Rabi model: which of two sectors lies lower

A doublet (σz = ±1, σ₊ = σ₋† = |↑⟩⟨↓|) couples to an untruncated oscillator a. In units of a's quantum,
H = a†a + σz + (a + a†)(σ₊ + σ₋).
E₁ is the lowest energy among the states that H connects to |0,↓⟩ (no quanta), and E₂ the same for |0,↑⟩. Enclose E₂ − E₁.

Bounds, which may include a small safety margin, are rounded outwards (lower ones down, upper ones up), and pivots are rounded down. Gaps come from the printed numbers.

First sector. aσ₊ annihilates |0,↓⟩, and a†σ₊ and a†σ₋ alternately generate |0,↓⟩, |1,↑⟩, |2,↓⟩, |3,↑⟩, |4,↓⟩, …. In this chain d(n) = ⟨n|H|n⟩ and β(n) = ⟨n−1|H|n⟩², counting sites from 0.
|2j,↓⟩: d(2j) = 2j − 1, β(2j) = 2j.
|2j+1,↑⟩: d(2j+1) = (2j+1) + 1 = 2j + 2, β(2j+1) = 2j+1.
Thus d = −1, 2, 1, 4, 3, 6, 5, 8, … and β = 0, 1, 2, 3, 4, 5, 6, 7, ….

Second sector. aσ₋ annihilates |0,↑⟩, and a†σ₋ and a†σ₊ alternately generate |0,↑⟩, |1,↓⟩, |2,↑⟩, |3,↓⟩, |4,↑⟩, ….
|2j,↑⟩: d(2j) = 2j + 1, β(2j) = 2j.
|2j+1,↓⟩: d(2j+1) = (2j+1) − 1 = 2j, β(2j+1) = 2j+1.
Thus d = 1, 0, 3, 2, 5, 4, 7, 6, … and β = 0, 1, 2, 3, 4, 5, 6, 7, ….

In the first sector, ψ = (50, −22, 18, −7, 4, −1) has Σψ² = 3374 and Σdψ² = −2500 + 968 + 324 + 196 + 48 + 6 = −958, and the links subtract 2(1100√1 + 396√2 + 126√3 + 28√4 + 4√5) ≥ 3886.4, so ⟨H⟩ ≤ (−958 − 3886.4)/3374 ≤ −1.435. For any weight q > 0, a link can lower the energy by at most qψ(n)² + (β/q)ψ(n−1)², by a completed square. So H ≥ diag R, with R(n) = d(n) − q(n) − β(n+1)/q(n+1) and q(0) = 0. In the second sector, q(2j) = 0.625(2j) and q(2j+1) = 0.625(2j+1) give
R(2j) = 2j + 1 − 0.625(2j) − 1.6 = 0.75j − 0.6,
R(2j+1) = 2j − 0.625(2j+1) − 1.6 = 0.75j − 2.225.
Beyond site 6, R(n) ≥ R(7) = 0.025 ≥ x = −1.158, so there the pivots of H − x, eliminated inwards by p(n) = d(n) − x − β(n+1)/p(n+1), are at least q(n). From q(7) = 4.375, rounding down:
p(6): 8.158 − 7/4.375 → 6.558
p(5): 5.158 − 6/6.558 → 4.243
p(4): 6.158 − 5/4.243 → 4.979
p(3): 3.158 − 4/4.979 → 2.354
p(2): 4.158 − 3/2.354 → 2.883
p(1): 1.158 − 2/2.883 → 0.464
p(0): 2.158 − 1/0.464 → 0.002
All are positive, so E₂ ≥ −1.158 > −1.435 ≥ E₁.

Conversely, for E₂, ψ = (23, −50, 25, −18, 7, −4, 1) has Σψ² = 4044 and Σdψ² = 529 + 1875 + 648 + 245 + 64 + 7 = 3368, and the links subtract 2(1150√1 + 1250√2 + 450√3 + 126√4 + 28√5 + 4√6) ≥ 8043.1, so ⟨H⟩ ≤ (3368 − 8043.1)/4044 ≤ −1.156. For E₁, q(2j) = 0.625(2j) and q(2j+1) = 0.625(2j+1) give
R(2j) = 2j − 1 − 0.625(2j) − 1.6 = 0.75j − 2.6,
R(2j+1) = 2j + 2 − 0.625(2j+1) − 1.6 = 0.75j − 0.225.
Beyond site 5, R(n) ≥ R(6) = −0.35 ≥ x = −1.438, and from q(6) = 3.75:
p(5): 7.438 − 6/3.75 → 5.838
p(4): 4.438 − 5/5.838 → 3.581
p(3): 5.438 − 4/3.581 → 4.32
p(2): 2.438 − 3/4.32 → 1.743
p(1): 3.438 − 2/1.743 → 2.29
p(0): 0.438 − 1/2.29 → 0.001
Hence 0.277 ≤ E₂ − E₁ ≤ −1.156 + 1.438 = 0.282.

With more digits, and the two gaps' sum relative to the splitting of about 0.279:
last site kept | E₁ | E₂ | both gaps/splitting | decided | time
1 | [−1.85, −1.30] | [−1.95, −0.61] | 6.8 | no | 5 ms
2 | [−1.62, −1.39] | [−1.48, −0.99] | 2.6 | no | 6 ms
4 | [−1.4418, −1.4338] | [−1.164, −1.145] | 0.097 | yes | 6 ms
6 | [−1.43665, −1.43647] | [−1.15731, −1.15669] | 0.0029 | yes | 6 ms
8 | [−1.4365466, −1.4365442] | [−1.157088, −1.157076] | 5.2e-5 | yes | 7 ms
So 0.279456 ≤ E₂ − E₁ ≤ 0.279471 from the last row, against 1 without the coupling. The last row's upper states have ⟨a†a⟩ ≈ 0.394 and ⟨σz⟩ ≈ −0.685, against ⟨a†a⟩ ≈ 1.23 and ⟨σz⟩ ≈ −0.409 (uncertified).

With the couplings scaled by λ:
λ | E₂ − E₁
0.25 | [0.922, 0.923]
0.5 | [0.736, 0.737]
0.75 | [0.506, 0.507]
1 | [0.279, 0.280]
1.25 | [0.108, 0.109]
1.5 | [0.0286, 0.0287]
2 | [0.000820, 0.000821]